TM gap above band 3 of a hexagonal photonic crystal of round rods, with plane group p3

Light in the plane of an infinite crystal obeys −∇²E = (2πν)² εE, for the field perpendicular to the plane, where ν is 1 over the vacuum wavelength. The cell is spanned by two unit vectors 120° apart. With centres in fractional coordinates, ε = 12 in discs of radius 0.07 centred at (0, 0.3), (0.3, 0) and (0.7, 0.7); ε = 12 in a disc of radius 0.05 centred at (1/3, 2/3); and ε = 1 elsewhere. Bound max ν₃(k) and min ν₄(k) over the Brillouin zone.

Bounds, including that on |k|, are rounded outwards (lower ones down, upper ones up). So are the percentages that bound gap/midgap, which come from the printed bounds on ν.

Wave vectors are listed in the reciprocal basis, so exp(2πi G·r) is periodic for integers G = (h, j), and |G|² = (4/3)[h² + hj + j²]. The discs fill f = 3×π×0.07²/(√3/2) ≈ 0.05333 and π×0.05²/(√3/2) ≈ 0.009069 of the cell. So ε has mean 1.686 and Fourier coefficients 11 × Σ f F S, where F = 2J₁(x)/x at x = 2π|G| × radius, and S is the mean of exp(−2πi G·r) over the centres. These are the first few, with each entry calculated from unrounded values:

G | G² | x | F | S | coefficient
(1, 0) | 4/3 | 0.51, 0.36 | 0.968, 0.984 | 0.127, −0.5 − 0.866i | 0.023 − 0.085i
(1, 1) | 4 | 0.88, 0.63 | 0.906, 0.951 | −0.476 − 0.830i, 1 | −0.158 − 0.441i
(2, 0) | 16/3 | 1.02, 0.73 | 0.876, 0.936 | −0.206, −0.5 + 0.866i | −0.153 + 0.081i
(1, 2) | 28/3 | 1.34, 0.96 | 0.791, 0.889 | −0.103 − 0.317i, −0.5 + 0.866i | −0.092 − 0.070i
(2, 1) | 28/3 | 1.34, 0.96 | 0.791, 0.889 | −0.103 − 0.317i, −0.5 − 0.866i | −0.092 − 0.224i
(3, 0) | 12 | 1.52, 1.09 | 0.737, 0.859 | 0.873, 1 | 0.463
(2, 2) | 16 | 1.76, 1.26 | 0.660, 0.815 | −0.436 + 0.709i, 1 | −0.088 + 0.274i

Write [g] for a function's matrix in the kept plane waves. Ritz's method, with [ε], gives upper bounds. By Cauchy–Schwarz, multiplication by a positive g is at least the operator that is [1/g]⁻¹ on those waves and 0 on the rest. Apply that to g = c − ε, with a constant c > 12. The omitted waves then decouple and see ε = c. So replacing [ε] by c − [1/g]⁻¹ gives lower bounds, so long as each omitted wave has |k + G|² ≥ cν².

Symmetry and time reversal leave 1/6 of the zone, a triangle with corners Γ = (0, 0), K′ = (2/3, −1/3) and K = (1/3, 1/3). There |k| ≤ 0.667, so c = (least omitted |G| − 0.667)²/0.85², rounded down, serves up to ν = 0.85. Where a coarse search puts the edges:

waves | next G² | c | ν₃ at Γ | ν₄ at M = (1/2, 0) | time
13 | 16/3 | 3.73 | ≤ 0.709, no lower bound | ≤ 0.856, no lower bound | 4 ms
43 | 52/3 | 16.9 | [0.553, 0.653] | [0.668, 0.812] | 14 ms
121 | 48 | 54.2 | [0.6280, 0.6366] | [0.771, 0.788] | 70 ms
349 | 388/3 | 158 | [0.6338, 0.6358] | [0.7807, 0.7830] | 1.0 s

With 349 waves, the symmetry points and corners have:

k | vacuum ν² | ν₃ | ν₄
Γ | 0, 4/3 (×6) | [0.633, 0.636] | [0.786, 0.789]
M = (1/2, 0) | 1/3 (×2), 1 (×2) | [0.602, 0.605] | [0.780, 0.783]
K′ | 4/9 (×3), 16/9 (×3) | [0.499, 0.501] | [0.793, 0.796]

The quadratic form is convex in k. So on a triangle, the top Ritz value in the centre's three lowest states is greatest at a corner, and bounds ν₃ from above. Five triangles give ν₃ ≤ 0.6683:

corners | its ν there
Γ, (1/3, −1/6), (1/6, 1/6) | 0.6683, 0.6261, 0.6261
(1/6, 1/6), (1/3, −1/6), (1/3, 1/12) | 0.6135, 0.6387, 0.6049
(1/6, 1/6), (1/3, 1/12), K | 0.6041, 0.6113, 0.5128
(1/3, −1/6), (1/2, 0), K | 0.6609, 0.6096, 0.5779
(1/3, −1/6), K′, (1/2, 0) | 0.6114, 0.5161, 0.6381

For ν₄, take the lower-bound form, replace it by its tangent in k at the centre, and add a large penalty, of rank three, on its own three lowest states there. The least eigenvalue is then at most ν₄², and concave in k, so it's least at a corner. Five triangles give ν₄ ≥ 0.7411:

corners | its ν there
Γ, (1/3, −1/6), (1/6, 1/6) | 0.7707, 0.7648, 0.7642
(1/6, 1/6), (1/3, −1/6), (1/3, 1/12) | 0.7729, 0.7607, 0.7780
(1/6, 1/6), (1/3, 1/12), K | 0.7777, 0.7770, 0.7830
(1/3, −1/6), (1/2, 0), K | 0.7411, 0.7760, 0.7550
(1/3, −1/6), K′, (1/2, 0) | 0.7734, 0.7829, 0.7596

Now bisect the worst cell repeatedly, each half keeping its parent's bound if that is better.

triangles | max ν₃ ≤ | min ν₄ ≥ | gap/midgap ≥ | time
1 + 1 | 0.7481 | 0.7135 | not proved | 0.4 s
5 + 5 | 0.6683 | 0.7411 | 10.3% | 2.3 s
20 + 20 | 0.6361 | 0.7734 | 19.4% | 9.3 s
80 + 80 | 0.6358 | 0.7800 | 20.3% | 39 s
80 + 240 | 0.6358 | 0.7807 | 20.4% | 99 s

So 0.6358 < ν < 0.7807 has no TM mode. Conversely ν₃ ≥ 0.6338 at Γ and ν₄ ≤ 0.7830 at M = (1/2, 0), which encloses both edges and limits the ratio to 21.1%. Before rounding, the cutoff's uncertainty in those two levels makes up nearly all of the enclosures' combined width. Those two Ritz states hold 82% and 70% of their electric energy where ε = 12.

TE modes fill this gap: band 2 runs from below 0.552 at M = (1/2, 0) to above 0.849 at Γ.

With 151 waves and other sizes:

radius | max ν₃ | min ν₄
0.055, 0.035 | [0.715, 0.732] | [0.880, 0.902]
0.065, 0.045 | [0.653, 0.665] | [0.803, 0.824]
0.075, 0.055 | [0.601, 0.611] | [0.734, 0.753]
0.085, 0.065 | [0.559, 0.568] | [0.675, 0.688]

Raising ε anywhere lowers every frequency, so 0.665 < ν < 0.734 stays free of TM modes even if each radius errs independently by up to 0.005.